Rabi model with a Kerr term: sixth level of a sector

A doublet (σz = ±1, σ₊ = σ₋† = |↑⟩⟨↓|) couples to an untruncated oscillator a. In units of a's quantum,
H = a†a + 0.1σz + 0.5a†²a² + 0.2(a + a†)(σ₊ + σ₋).
Enclose the sixth-lowest eigenvalue E among the states that H connects to |0,↓⟩ (no quanta).

Bounds are rounded outwards (lower ones down, upper ones up). Gaps and percentage errors come from the printed numbers.

aσ₊ annihilates |0,↓⟩, and a†σ₊ and a†σ₋ alternately generate |0,↓⟩, |1,↑⟩, |2,↓⟩, |3,↑⟩, |4,↓⟩, …. In this chain d(n) = ⟨n|H|n⟩ and β(n) = ⟨n−1|H|n⟩², counting sites from 0.
|2j,↓⟩: d(2j) = 2j − 0.1 + 0.5(2j)(2j−1) = 2j² + j − 0.1, β(2j) = 0.04(2j).
|2j+1,↑⟩: d(2j+1) = (2j+1) + 0.1 + 0.5(2j+1)(2j) = 2j² + 3j + 1.1, β(2j+1) = 0.04(2j+1).
Thus d = −0.1, 1.1, 2.9, 6.1, 9.9, 15.1, 20.9, 28.1, … and β = 0, 0.04, 0.08, 0.12, 0.16, 0.2, 0.24, 0.28, ….

For any weight q > 0, a link can lower the energy by at most qψ(n)² + (β/q)ψ(n−1)², by a completed square. So H ≥ diag R, with R(n) = d(n) − q(n) − β(n+1)/q(n+1) and q(0) = 0. For the tail, q(2j) = 0.8(2j) and q(2j+1) = 1.6(2j+1) give
R(2j) = 2j² + j − 0.1 − 0.8(2j) − 0.025 = 2j² − 0.6j − 0.125,
R(2j+1) = 2j² + 3j + 1.1 − 1.6(2j+1) − 0.05 = 2j² − 0.2j − 0.55.
Beyond site 8, R(n) ≥ R(9) = 30.65 ≥ x = 15.096, so there the pivots of H − x, eliminated inwards by p(n) = d(n) − x − β(n+1)/p(n+1), are at least q(n). From q(9) = 14.4, rounding down:
p(8): 20.804 − 0.36/14.4 → 20.779
p(7): 13.004 − 0.32/20.779 → 12.988
p(6): 5.804 − 0.28/12.988 → 5.782
p(5): 0.004 − 0.24/5.782 → −0.038
p(4): −5.196 + 0.2/0.038 → 0.067
p(3): −8.996 − 0.16/0.067 → −11.385
p(2): −12.196 + 0.12/11.385 → −12.186
p(1): −13.996 + 0.08/12.186 → −13.99
p(0): −15.196 + 0.04/13.99 → −15.194
With five negative pivots, Sylvester's law of inertia allows at most five levels below x, so E ≥ 15.096.

Cutting the chain after site 8 can only raise each level (Ritz). At x = 15.098, rounding up:
p(8): 20.802 → 20.802
p(7): 13.002 − 0.32/20.802 → 12.987
p(6): 5.802 − 0.28/12.987 → 5.781
p(5): 0.002 − 0.24/5.781 → −0.039
p(4): −5.198 + 0.2/0.039 → −0.069
p(3): −8.998 + 0.16/0.069 → −6.679
p(2): −12.198 + 0.12/6.679 → −12.18
p(1): −13.998 + 0.08/12.18 → −13.991
p(0): −15.198 + 0.04/13.991 → −15.195
Six are negative, so E < 15.098.

Likewise, with more digits and enough sites to converge, for levels 1 to 7:
level | uncoupled | lower | upper
1 | −0.1 | −0.1332 | −0.1331
2 | 1.1 | 1.0888 | 1.0889
3 | 2.9 | 2.9067 | 2.9068
4 | 6.1 | 6.0954 | 6.0955
5 | 9.9 | 9.9036 | 9.9037
6 | 15.1 | 15.0971 | 15.0972
7 | 20.9 | 20.9024 | 20.9025
Levels 1 and 2 stay at least 1.22 apart.

Levels 5 to 7 have the mean spacing D ≈ 5.50. Each row is a separate certificate, whose pivots keep more digits than the worked ones.
last site kept | lower (pivots) | upper (chain cut there) | gap/D | time
5 | 15.088 | 15.139 | 0.0093 | 4 ms
6 | 15.09707 | 15.09726 | 3.5e-5 | 3 ms
7 | 15.09710197 | 15.09710257 | 1.1e-7 | 3 ms
8 | 15.0971023827 | 15.0971023830 | 5.5e-11 | 4 ms

The uncertified eigenvector's largest weight is 99% on |5,↑⟩, with ⟨a†a⟩ ≈ 5.00 and ⟨σz⟩ ≈ 0.971. Second-order perturbation theory about site 5 gives 15.1 + 0.2/5.2 − 0.24/5.8 ≈ 15.097082, which is too low by 3.7e-4% of D.